Forces and potentials from energy bounds for ¹A₁, ³A₁ and ³E in HeH₄⁴⁺ (square pyramid, R = 2 bohr)

Two electrons move in the continuum around fixed nuclei: He is the apex of a square pyramid with every edge R, and H(1), H(2), H(3) and H(4) go round its base, where R = 2. In atomic units Ĥ = h₁ + h₂ + 1/r₁₂, with h = −∇²/2 − 2/r_He − 1/r_H(1) − 1/r_H(2) − 1/r_H(3) − 1/r_H(4). Energies omit the nuclear repulsion, 4·1/2 + 4·2/2 + 2·1/2.828 ≈ 6.707. The point group is C4v, with He at (0, 0, 0.94) and H(1) at (1.41, 0, −0.47) and the others placed by symmetry. In each of the sectors ¹A₁ (totally symmetric), ³A₁ and ³E (transforming like x), the levels are E₀ ≤ E₁ ≤ …, with each multiplet counted once. What does an enclosure of E₀ prove about the exact state?

Bounds are rounded outwards (lower ones and ρ down, upper ones up), and the factor 2λ + 2c − s is rounded up. Relative widths come from the printed numbers.

Certified lower bounds on the levels of h include −4.078 (1a₁), −2.964 (2a₁), −2.672 (1e), −1.923 (3a₁), −1.749 (2e) and −1.739 (4a₁). Their sums bound the levels of Ĥ, as the repulsion is positive. Bazley's projection, 1/r₁₂ ≥ (Q r₁₂ Q)⁻¹ with Q spanned by the pairs of 36 orbitals, restores part of it:

sector | some low configurations without repulsion | Bazley's E₀ ≥ | Bazley's E₁ ≥
¹A₁ | (1a₁)² −8.156, 1a₁ 2a₁ −7.042, 1a₁ 3a₁ −6.001 | −7.211 | −6.295
³A₁ | 1a₁ 2a₁ −7.042, 1a₁ 3a₁ −6.001, 1a₁ 4a₁ −5.817 | −6.516 | −5.535
³E | 1a₁ 1e −6.750, 1a₁ 2e −5.827, 2a₁ 1e −5.636 | −6.241 | −5.355

A normalized ψ of K correlated Gaussians has λ = ⟨Ĥ⟩ and r = (Ĥ − λ)ψ. Even with half its kinetic energy, h is certified to stay above −6.8. So with T the electrons' kinetic energy and any s > 0, Ĥ + c ≥ (T + s)/2 for c = 13.6 + s/2. Given ρ ≤ E₁ and μ ≥ ⟨r|(Ĥ + c)⁻¹|r⟩, the weighted Temple inequality bounds λ − E₀ by ε = μ(ρ + c)/(ρ − λ). Where Bazley's bound on E₀ is closer, ε is the distance to that. The part χ of ψ orthogonal to the exact state lies above ρ and has ⟨χ|Ĥ − E₀|χ⟩ ≤ ε, so ‖χ‖² ≤ b = ε/(ρ − λ) and ⟨χ|T|χ⟩ ≤ τ = 2ε + (2λ + 2c − s)b. By hydrogen's inequality ⟨χ|1/r|χ⟩ ≤ ‖χ‖‖∇χ‖, its 1/r₁₂ is at most √(bτ), and its Σ1/r over both electrons twice that. For an operator A ≥ 0, √⟨A⟩ obeys the triangle inequality, so the exact mean lies between the two values (√⟨ψ|A|ψ⟩ ± √⟨χ|A|χ⟩)², once the larger is divided by 1 − b. Each step is rounded outwards, with μ covering the rounding of λ, and each ± has one more unit in its last digit for the rounding of the root before it. Each Σ1/r is averaged over equivalent centres.

¹A₁ has ρ = −6.295, s = 2 and c = 14.6. Some smaller bases give:

K | λ | μ | ε | b | τ | √(T in ψ) ± √τ | exact T
16 | −7.1576 | 0.00489 | 0.0471 | 0.0547 | 0.800 | 1.635 ± 0.896 | [0.5, 6.8]
32 | −7.15934 | 0.000664 | 0.00639 | 0.00740 | 0.109 | 1.636 ± 0.332 | [1.7, 4.0]
64 | −7.159565 | 6.32×10⁻⁵ | 0.000608 | 0.000704 | 0.0103 | 1.636 ± 0.103 | [2.35, 3.03]

At K = 128 (70 s), λ = −7.1595866 and μ = 6.76×10⁻⁶. Rounding up, ε = 0.0000650, b = 0.0000650/0.8645866 = 7.52×10⁻⁵, τ = 2·0.0000650 + 12.89·7.52×10⁻⁵ = 0.00110 and √(bτ) = 0.000288.

A | mean in ψ | its root ± √(bound in χ) | exact mean | relative width
T | 2.67538 | 1.6357 ± 0.0333 | [2.56, 2.79] | 8.6%
1/r₁₂ | 0.84268 | 0.9180 ± 0.0171 | [0.811, 0.875] | 7.6%
Σ1/r_He | 3.03761 | 1.7429 ± 0.0241 | [2.95, 3.13] | 5.9%
Σ1/r_H(1) | 1.15061 | 1.0727 ± 0.0241 | [1.09, 1.21] | 10%

³A₁ has ρ = −5.535, s = 5 and c = 16.1. Some smaller bases give:

K | λ | μ | ε | b | τ | √(T in ψ) ± √τ | exact T
16 | −6.5032 | 0.00389 | 0.0128 | 0.0133 | 0.215 | 1.761 ± 0.465 | [1.6, 5.1]
32 | −6.50495 | 0.000526 | 0.00573 | 0.00591 | 0.0954 | 1.762 ± 0.310 | [2.1, 4.4]
64 | −6.505169 | 6.21×10⁻⁵ | 0.000677 | 0.000698 | 0.0113 | 1.762 ± 0.108 | [2.73, 3.50]

At K = 128 (67 s), λ = −6.5051927 and μ = 9.11×10⁻⁶. Rounding up, ε = 0.0000993, b = 0.0000993/0.9701927 = 0.000103, τ = 2·0.0000993 + 14.19·0.000103 = 0.00167 and √(bτ) = 0.000415.

A | mean in ψ | its root ± √(bound in χ) | exact mean | relative width
T | 3.10384 | 1.7618 ± 0.0410 | [2.96, 3.26] | 9.7%
1/r₁₂ | 0.51547 | 0.7180 ± 0.0205 | [0.486, 0.546] | 12%
Σ1/r_He | 2.65505 | 1.6294 ± 0.0290 | [2.56, 2.76] | 7.5%
Σ1/r_H(1) | 1.20360 | 1.0971 ± 0.0290 | [1.14, 1.27] | 11%

³E has ρ = −5.355, s = 5 and c = 16.1. Some smaller bases give:

K | λ | μ | ε | b | τ | √(T in ψ) ± √τ | exact T
32 | −6.2270 | 0.00119 | 0.0140 | 0.0161 | 0.266 | 1.679 ± 0.517 | [1.3, 5.0]
64 | −6.22754 | 0.000189 | 0.00233 | 0.00268 | 0.0442 | 1.679 ± 0.212 | [2.1, 3.6]
128 | −6.227616 | 2.88×10⁻⁵ | 0.000355 | 0.000407 | 0.00672 | 1.6791 ± 0.0821 | [2.55, 3.11]

At K = 256 (140 s), λ = −6.2276273 and μ = 4.20×10⁻⁶. Rounding up, ε = 0.0000518, b = 0.0000518/0.8726273 = 5.94×10⁻⁵, τ = 2·0.0000518 + 14.75·5.94×10⁻⁵ = 0.000980 and √(bτ) = 0.000242.

A | mean in ψ | its root ± √(bound in χ) | exact mean | relative width
T | 2.81946 | 1.6791 ± 0.0315 | [2.71, 2.93] | 7.8%
1/r₁₂ | 0.49900 | 0.7064 ± 0.0157 | [0.477, 0.522] | 9.0%
Σ1/r_He | 2.35803 | 1.5356 ± 0.0221 | [2.29, 2.43] | 5.9%
Σ1/r_H(1) | 1.20750 | 1.0989 ± 0.0221 | [1.159, 1.257] | 8.1%

The total energy E is E₀ ∈ [λ − ε, λ] plus the centres' own [6.7071, 6.7072]. The virial theorem gives the force on a uniform stretch, −R dE/dR = E + ⟨T⟩:

state | E | E + ⟨T⟩ | dE/dR | the frame tends to
¹A₁ | [−0.4526, −0.4523] | [2.1074, 2.3377] | [−1.17, −1.05] | expand
³A₁ | [0.2018, 0.2021] | [3.1618, 3.4621] | [−1.74, −1.58] | expand
³E | [0.4794, 0.4796] | [3.1894, 3.4096] | [−1.71, −1.59] | expand

The exact means are ordered (with overlapping ones in braces) as follows.
T: {¹A₁, ³E} < ³A₁
1/r₁₂: {³E, ³A₁} < ¹A₁
Σ1/r_He: ³E < ³A₁ < ¹A₁
Σ1/r_H(1): {¹A₁, ³A₁, ³E}